Consistent marginals for the spin-½ Heisenberg cross-coupled ladder

Each cell n ∈ ℤ has spins aₙ and bₙ of length ½ (ħ = 1), and

H = Σₙ [aₙ·aₙ₊₁ + bₙ·bₙ₊₁ + 1.5 aₙ·bₙ + 2 (aₙ·bₙ₊₁ + bₙ·aₙ₊₁)].

Bound the ground-state energy per cell, e, by requiring a cluster's density matrix to look translation invariant.

Gaps and percentages come from the printed, rounded numbers.

On the consecutive sites a₁, b₁, a₂, b₂, a₃, b₃ (written a₁…b₃), sharing each term equally among its copies gives

K = (1/2) (a₁·a₂ + a₂·a₃ + b₁·b₂ + b₂·b₃ + a₁·b₁ + a₂·b₂ + a₃·b₃) + a₁·b₂ + a₂·b₃ + b₁·a₂ + b₂·a₃,

whose translates add up to H. The sectors of K begin at −2.08111 for total spin 0 (5 multiplets), −2.035 for 1 (9), −0.375 for 2 (5) and 1.875 for 3 (1). The lowest is a root of 512λ³ + 1472λ² + 856λ + 21. So e ≥ −2.0812 (bounds are verified and rounded outwards). Averaged over translations, the true state has the same reduced density matrix (marginal) on a₁…b₂ and a₂…b₃, and minimizing ⟨K⟩ under that condition raises the bound to −2.0411. To see what matters, each row below requires one more operator to have the same mean on all its copies in the cluster. Each was picked for its gain and simplicity, from up to 13 tried at that step.

operator | copies' means in the previous optimal density matrix | e ≥ | part of the full gain so far
aₙ·bₙ | −0.38, −0.06, −0.38 | −2.0411 | 100%

The multipliers of these conditions add terms that cancel between translates. Rounded, they give the certificate

K′ = 0.5 a₁·a₂ + 0.5 a₂·a₃ + 0.5 b₁·b₂ + 0.5 b₂·b₃ + 0.44 a₁·b₁ + 0.62 a₂·b₂ + 0.44 a₃·b₃ + a₁·b₂ + a₂·b₃ + b₁·a₂ + b₂·a₃.

The sectors of K′ begin at −2.04301 for total spin 0, −2.041 for 1, −0.375 for 2 and 1.875 for 3. So e ≥ −2.0431. The last row's −2.0411 uses the multipliers before rounding, in a separate certificate.

Matrix-product states of bond dimension χ give e ≤ −1.550 (χ = 2), −1.789 (χ = 4), −1.823 (χ = 8), −1.838 (χ = 16) and −1.841 (χ = 32). The best product state found has −1.125, so the correlation energy is about 0.716. The table's three lower bounds impose no condition, equal means for the terms of H, and equal marginals. The gap from the third to −1.841 is given relative to the correlation energy.

best cluster tried of each length | states | no condition | terms of H | marginals | gap | time
a₁…b₂ | 16 | −3.021 | −3.021 | −3.021 | 165% | 0.04 s
a₁…a₃ | 32 | −2.420 | −2.201 | −2.201 | 50% | 0.05 s
a₁…b₃ | 64 | −2.0812 | −2.0411 | −2.0411 | 28% | 0.07 s
a₁…a₄ | 128 | −2.104 | −2.041 | −2.041 | 28% | 0.1 s
a₁…b₄ | 256 | −2.184 | −2.041 | −2.041 | 28% | 0.1 s
a₁…a₅ | 512 | −2.064 | −1.951 | −1.921 | 11% | 0.2 s
a₁…b₅ | 1024 | −1.975 | −1.917 | −1.917 | 11% | 0.6 s
a₁…a₆ | 2048 | −2.006 | −1.917 | −1.917 | 11% | 5 s

Hence −1.917 ≤ e ≤ −1.841. The lower bound comes from the marginals on a₁…b₅, by a separate certificate that is not printed. On a₁…a₆, operators outside H add nothing to the digits of −1.917.

uncertified mean | optimum on 6 spins | on 11 | trial state
aₙ·aₙ₊₁ | −0.125 | −0.147 | −0.190
bₙ·bₙ₊₁ | −0.125 | −0.147 | −0.190
aₙ·bₙ | 0.104 | 0.125 | 0.167
aₙ·bₙ₊₁ | −0.487 | −0.452 | −0.428
bₙ·aₙ₊₁ | −0.487 | −0.452 | −0.428

The optimum has entropy 1.95 bits on a₁…b₃ but 2.34 on a₁…b₂, a drop that no translation-invariant state can have. On a₁…a₆ the drop is 1.2 bits.

With coefficient g on O = aₙ·bₙ₊₁ + bₙ·aₙ₊₁, equal marginals within a₁…a₅ and freshly optimized trial states with χ ≤ 16 give:

g | e ≥ | e ≤ | product state | gap | ⟨O⟩ at the optimum | in the trial state
0.5 | −1.2353 | −1.2330 | −0.6250 | 0.38% | 0.339 | 0.327
1 | −1.125001 | −1.124999 | −0.625000 | 0.00040% | 0.000 | 0.000
2 | −1.921 | −1.838 | −1.125 | 12% | −0.900 | −0.852
3 | −2.833 | −2.701 | −1.625 | 12% | −0.922 | −0.869
4 | −3.759 | −3.574 | −2.125 | 13% | −0.928 | −0.876